Ground state of a quantum graph with one independent loop and six Dirichlet ends

The wires are AB, BC, BD, CK, DE, DG, EF, GH, GI, GJ, HK, CO, EO, FO, FO, HO, KO of length 1. On each, the Hamiltonian is −d²/dx². At an end marked O, ψ = 0. At the vertices A to K, ψ is continuous and its outgoing slopes add up to zero. Bound the lowest level λ₁.

Bounds are rounded outwards (lower ones down, upper ones up), and the tabulated energies are rounded up. Gaps come from the printed bounds.

The total length is 17, and cutting AB, GI or GJ would isolate a part from O, so rearrangement onto an interval with one free end gives λ₁ ≥ π²/1156 ≥ 0.00853.

The torsion function w solves −w″ = 1. Its vertex values, named after the vertices, obey Σ(own − neighbour's)/ℓ = Σℓ/2, summed over a vertex's wires, of lengths ℓ:

2A − 2B = 1
−2A + 6B − 2C − 2D = 3
−2B + 6C − 2K = 3
−2B + 6D − 2E − 2G = 3
−2D + 6E − 2F = 3
−2E + 6F = 3
−D + 4G − H − I − J = 2
−2G + 6H − 2K = 3
−2G + 2I = 1
−2G + 2J = 1
−2C − 2H + 6K = 3

So (A, B, C, D, E, F, G, H, I, J, K) = (919, 834, 508, 820, 435, 230, 936, 542, 1021, 1021, 435)/170.

wire | ℓ | w, with x from the first end | maximum | ∫w | ∫w²
AB | 1 | 919/170 − x²/2 | 5.406 at A | 5.239 | 27.47
BC | 1 | 417/85 − 241x/170 − x²/2 | 4.906 at B | 4.030 | 16.55
BD | 1 | 417/85 + 71x/170 − x²/2 | 4.993 at x = 71/170 | 4.948 | 24.49
CK | 1 | 254/85 + 6x/85 − x²/2 | 2.991 at x = 6/85 | 2.857 | 8.18
DE | 1 | 82/17 − 30x/17 − x²/2 | 82/17 at D | 3.775 | 14.68
DG | 1 | 82/17 + 201x/170 − x²/2 | 5.506 at G | 5.248 | 27.58
EF | 1 | 87/34 − 12x/17 − x²/2 | 87/34 at E | 2.039 | 4.28
GH | 1 | 468/85 − 309x/170 − x²/2 | 5.506 at G | 4.430 | 20.08
GI | 1 | 468/85 + x − x²/2 | 6.006 at I | 5.839 | 34.12
GJ | 1 | 468/85 + x − x²/2 | 6.006 at J | 5.839 | 34.12
HK | 1 | 271/85 − 11x/85 − x²/2 | 3.188 at H | 2.957 | 8.78
CO | 1 | 254/85 − 423x/170 − x²/2 | 2.988 at C | 1.577 | 3.23
EO | 1 | 87/34 − 35x/17 − x²/2 | 87/34 at E | 1.363 | 2.40
FO | 1 | 23/17 − 29x/34 − x²/2 | 23/17 at F | 0.760 | 0.73
FO | 1 | 23/17 − 29x/34 − x²/2 | 23/17 at F | 0.760 | 0.73
HO | 1 | 271/85 − 457x/170 − x²/2 | 3.188 at H | 1.677 | 3.66
KO | 1 | 87/34 − 35x/17 − x²/2 | 87/34 at K | 1.363 | 2.40

For a positive function, the least value of −w″/w is a lower bound (Barta), so λ₁ ≥ 1/max w ≥ 0.1665. As a trial state, w gives λ₁ ≤ ∫w/∫w² ≈ 54.70/233.5, at most 0.2343.

Grounding one more vertex (ψ = 0 there) gives a lowest level of at most λ₂. The new torsion function peaks at 5.110 for A, 56/13 for B, 5.073 for C, 2.936 for D, 5.063 for E, 29/5 for F, 7/2 for G, 4.411 for H, 4.411 for I, 4.411 for J and 5.063 for K. With D grounded it has A = 257/110, B = 101/55, C = 92/55, E = 3/4, F = 3/4, G = 134/55, H = 103/55, I = 323/110, J = 323/110, K = 37/22 and peaks at I and at J, so Barta gives λ₂ ≥ 0.340.

With more digits, the energy of w is 54.7020/233.485 ≈ 0.23428, and its variance is 17/233.485 − 0.23428² ≈ 0.01792. Temple's bound is 0.23428 − 0.01792/(0.34 − 0.23428), so λ₁ ≥ 0.0647, no better than Barta's 0.1665. Each further step solves −v″ = w and replaces w by v. The table gives its energy and variance, and Temple's bound both with λ₂ ≥ 0.34 and with λ₂ ≥ 0.601, which an exact count of levels proves.

step | upper | variance | lower, with 0.34 | with 0.601 | smaller gap/upper | time so far
1 | 0.2343 | 0.01792 | 0.0647 | 0.1854 | 21% | 1 ms
2 | 0.22479 | 0.0003112 | 0.22208 | 0.22396 | 0.37% | 4 ms
3 | 0.224436 | 1.564×10⁻⁵ | 0.224300 | 0.224394 | 0.019% | 6 ms
4 | 0.22440893 | 1.5×10⁻⁶ | 0.2243959 | 0.2244049 | 0.0018% | 9 ms